Heisenberg ring of seven spins with a staggered mode

With Pauli matrices X, Y, Z, and no cut-off on the quanta, whose energy is the unit,
H = h + a†a + gV(a + a†), g = 0.2,
h = 0.5(X₁X₂ + Y₁Y₂ + Z₁Z₂ + X₁X₇ + Y₁Y₇ + Z₁Z₇ + X₂X₃ + Y₂Y₃ + Z₂Z₃ + X₃X₄ + Y₃Y₄ + Z₃Z₄ + X₄X₅ + Y₄Y₅ + Z₄Z₅ + X₅X₆ + Y₅Y₆ + Z₅Z₆ + X₆X₇ + Y₆Y₇ + Z₆Z₇),
V = Z₁ − Z₂ + Z₃ − Z₄ − Z₅ + Z₆ − Z₇.
Enclose the lowest energy E.

Bounds are rounded outwards (lower ones down, upper ones up). Gaps come from the printed numbers.

h has the lowest level −5.710. With |A|² = A†A, dropping |a + gV|² leaves h − 0.04V² ≥ −6.526, where
V² = 7 − 2(Z₁Z₂ − Z₁Z₃ + Z₁Z₄ + Z₁Z₅ − Z₁Z₆ + Z₁Z₇ + Z₂Z₃ − Z₂Z₄ − Z₂Z₅ + Z₂Z₆ − Z₂Z₇ + Z₃Z₄ + Z₃Z₅ − Z₃Z₆ + Z₃Z₇ − Z₄Z₅ + Z₄Z₆ − Z₄Z₇ + Z₅Z₆ − Z₅Z₇ + Z₆Z₇).
The bound ignores the commutators
C = [h, V] = 2i(X₁Y₂ − Y₁X₂ + X₁Y₇ − Y₁X₇ − X₂Y₃ + Y₂X₃ + X₃Y₄ − Y₃X₄ − X₅Y₆ + Y₅X₆ + X₆Y₇ − Y₆X₇),
D = [V, C] = −8(X₁X₂ + Y₁Y₂ + X₁X₇ + Y₁Y₇ + X₂X₃ + Y₂Y₃ + X₃X₄ + Y₃Y₄ + X₅X₆ + Y₅Y₆ + X₆X₇ + Y₆Y₇),
C†C = 48 − 8(Z₁Z₂ − X₁X₃ − Y₁Y₃ − X₁X₆ − Y₁Y₆ + Z₁Z₇ + Z₂Z₃ − X₂X₄ − Y₂Y₄ − X₂X₇ − Y₂Y₇ + Z₃Z₄ + Z₅Z₆ − X₅X₇ − Y₅Y₇ + Z₆Z₇) + 8(X₁Y₂X₃Y₄ − X₁Y₂Y₃X₄ − Y₁X₂X₃Y₄ + Y₁X₂Y₃X₄ − X₁X₂Y₃Y₇ + X₁Y₂X₃Y₇ + Y₁X₂Y₃X₇ − Y₁Y₂X₃X₇ − X₁Y₂X₅Y₆ + X₁Y₂Y₅X₆ + Y₁X₂X₅Y₆ − Y₁X₂Y₅X₆ + X₁Y₂X₆Y₇ − X₁Y₂Y₆X₇ − Y₁X₂X₆Y₇ + Y₁X₂Y₆X₇ + X₁X₃Y₄Y₇ − X₁Y₃X₄Y₇ − Y₁X₃Y₄X₇ + Y₁Y₃X₄X₇ − X₁X₅Y₆Y₇ + X₁Y₅X₆Y₇ + Y₁X₅Y₆X₇ − Y₁Y₅X₆X₇ + X₂Y₃X₅Y₆ − X₂Y₃Y₅X₆ − Y₂X₃X₅Y₆ + Y₂X₃Y₅X₆ − X₂Y₃X₆Y₇ + X₂Y₃Y₆X₇ + Y₂X₃X₆Y₇ − Y₂X₃Y₆X₇ − X₃Y₄X₅Y₆ + X₃Y₄Y₅X₆ + Y₃X₄X₅Y₆ − Y₃X₄Y₅X₆ + X₃Y₄X₆Y₇ − X₃Y₄Y₆X₇ − Y₃X₄X₆Y₇ + Y₃X₄Y₆X₇).

Eigenstates have ⟨[H, Va]⟩ = ⟨(C − V)a − gV²⟩ = 0. Adding cg times this and its adjoint turns the square into |a + g(1 − c)V − gcC|², and leaves h − g²[(1 + c²)V² − c(1 − c)D + c²C†C]. Its lowest level, a lower bound on E for any c, is at least −6.436 at c = 0.05, −6.379 at 0.1, −6.356 at 0.15, −6.367 at 0.2 and −6.414 at 0.25 (near the best of eleven values tried, 50 ms in all). For c = 0.15 the operator is
h − 0.0409V² + 0.0051D − 0.0009C†C.

The adiabatic bound works with the coordinate q = (a + a†)/2 instead. The zero-point energy of an oscillator of frequency κ gives a†a ≥ (1 − κ²)q² − (1 − κ)/2, and what is left can be minimized at each q. The lowest level of h + 0.4qV is concave in q, so it lies above its chords, and its slope is at most 2.8 in size. At q = 0, ±0.2, …, ±1.6 it is at least −5.711, −5.915, −6.17, −6.47, −6.809, −7.181, −7.581, −8.003, −8.445. With κ = 0.25 the worst piece is −5.181 − 2q + 0.9375q² − 0.375, at q ≈ 1.067, so E ≥ −6.623. A finer and wider grid gives −6.620 at κ = 0.25, and a coherent state at q = 0.95 gives E ≤ −6.182.

Ritz gives −6.010 with 1 quantum, −6.153 with 2, −6.249 with 4 and −6.263245 with 8. From below, E ≥ x if every 128×128 pivot Fₙ = h + n − x − (n + 1)g²VFₙ₊₁⁻¹V is positive, where a completed square shows Fₙ ≥ n/2 for large n. With that and Ritz at 21 quanta, E is in [−6.2632852, −6.2632851] (0.3 s). Relative to the shift from h's level (≈ 0.553) the gaps are 48% (square), 17% (commutator) and 65% (adiabatic).

uncertified means | h | V² | D | C†C
lowest level at c = 0 | −5.48 | 26.03 | 53.04 | 78.14
at c = 0.15 | −5.42 | 27.57 | 51.16 | 80.82
Ritz state, with ⟨a†a⟩ ≈ 0.83 | −5.31 | 28.12 | 49.21 | 90.95

As g varies, with the lower bounds on the left:
g | square | commutator (c) | adiabatic (κ) | E | coherent state
0.05 | −5.750 | −5.738 (0.2) | −5.838 (0.88) | [−5.731, −5.730] | −5.723
0.1 | −5.877 | −5.826 (0.2) | −6.004 (0.7) | [−5.800, −5.799] | −5.769
0.15 | −6.117 | −6.008 (0.15) | −6.237 (0.45) | [−5.949, −5.948] | −5.885
0.2 | −6.526 | −6.356 (0.15) | −6.620 (0.25) | [−6.264, −6.263] | −6.182
0.3 | −8.170 | −7.987 (0.1) | −8.347 (0.05) | [−7.899, −7.898] | −7.862
0.4 | −11.129 | −11.005 (0.05) | −11.419 (0.05) | [−10.940, −10.939] | −10.925